The transverse-field Ising model on a sawtooth ring of 7 triangles, at Γ = 0.5

With Pauli matrices on 14 sites, H = C − Γ Σ Xᵢ and C = Σ J ZᵢZⱼ over 21 bonds:
J = −1 on the path 1–2–…–14, 1–3, 1–13, 1–14, 3–5, 5–7, 7–9, 9–11, 11–13
Bound the lowest energy E₀.

Bounds are rounded outwards (lower ones down, upper ones up), and the values g(b) are rounded down before they are summed. Errors come from the printed bounds.

C is least, −21, in 2 configurations, such as all up. So −21 − 14×0.5 = −28 ≤ E₀ ≤ −21. Give each site half of its bonds' energy, of size at most ½Σ|J|. Xᵢ anticommutes with that, so E₀ ≥ −7×√(0.5² + 1²) − 7×√(0.5² + 2²) ≥ −22.258.

No off-diagonal element is positive, so E₀ ≥ min Hψ/ψ over configurations, for any ψ > 0 (Barta). Take ψ = r^(C/2) with r = 0.52. If flipping site i raises C by 2bᵢ, then Hψ/ψ = Σ g(bᵢ) with g(b) = −b/2 − 0.5×0.52ᵇ, which is at least −2.037 at b = 4, −1.136 at 2, −0.5 at 0, −0.85 at −2, −4.839 at −4. The worst configuration at each value of C:
C | configurations | down spins of the worst | Hψ/ψ
−21 | 2 | {} | 7g(4) + 7g(2) ≥ −22.211
−17 | 14 | {2} | 5g(4) + 8g(2) + g(−2) ≥ −20.123
−13 | 210 | {1} | 4g(4) + 7g(2) + 2g(0) + g(−4) ≥ −21.939
−9 | 910 | {1,4} | 3g(4) + 6g(2) + 3g(0) + g(−2) + g(−4) ≥ −20.116
−5 | 2870 | {1,5} | 2g(4) + 5g(2) + 5g(0) + 2g(−4) ≥ −21.932
−1 | 5082 | {1,4,7} | g(4) + 4g(2) + 6g(0) + g(−2) + 2g(−4) ≥ −20.109
3 | 5110 | {1,5,9} | 3g(2) + 8g(0) + 3g(−4) ≥ −21.925
7 | 2186 | {1,4,7,11} | 10g(0) + g(−2) + 3g(−4) ≥ −20.367
So Barta's bound is E₀ ≥ −22.211.

The eigenvector certifies −21.65439 ≤ E₀ ≤ −21.65438. It has mean X ≈ 0.19, and weight ≈ 0.87 on the 2 minima of C. Optimized Barta and Rayleigh bounds, with sizes counted after symmetry, and errors from that upper end relative to the 0.65438 that it gains below −21:
  log ψ ∝ C (1 parameter): −22.193 (82%) and −21.454 (31%)
  a weight per bond (2 parameters): −21.849 (30%) and −21.467 (29%)
  + ZᵢZⱼ at distance 2 (5 parameters): −21.702 (7.3%) and −21.621 (5.1%)
  + all ZᵢZⱼ (10 parameters): −21.680 (3.9%) and −21.643 (1.7%)
  + any function of each bᵢ (12 parameters, 0.3 s): −21.6577 (0.51%) and −21.6518 (0.39%)
Minimizing ⟨H⟩ subject only to ⟨O†O⟩ ≥ 0 needs no enumeration. It gives −21.747 (14%; 32 moments) with O spanned by 1 and single Paulis, −21.747 (14%; 66 moments) with bond ZZ too and −21.65524 (0.13%; 416 moments, 1 s) with all bond strings.

The two simple lower bounds at other fields, each retuned:
Γ | anticommutation ≥ | r | Barta ≥ | E₀ ≤
0.25 | −21.33 | 0.43 | −21.39 | −21.16
1 | −25.56 | 0.633 | −24.93 | −23.60
3 | −47.38 | 0.8348 | −45.84 | −44.11
10 | −141.74 | 0.9495 | −141.01 | −140.55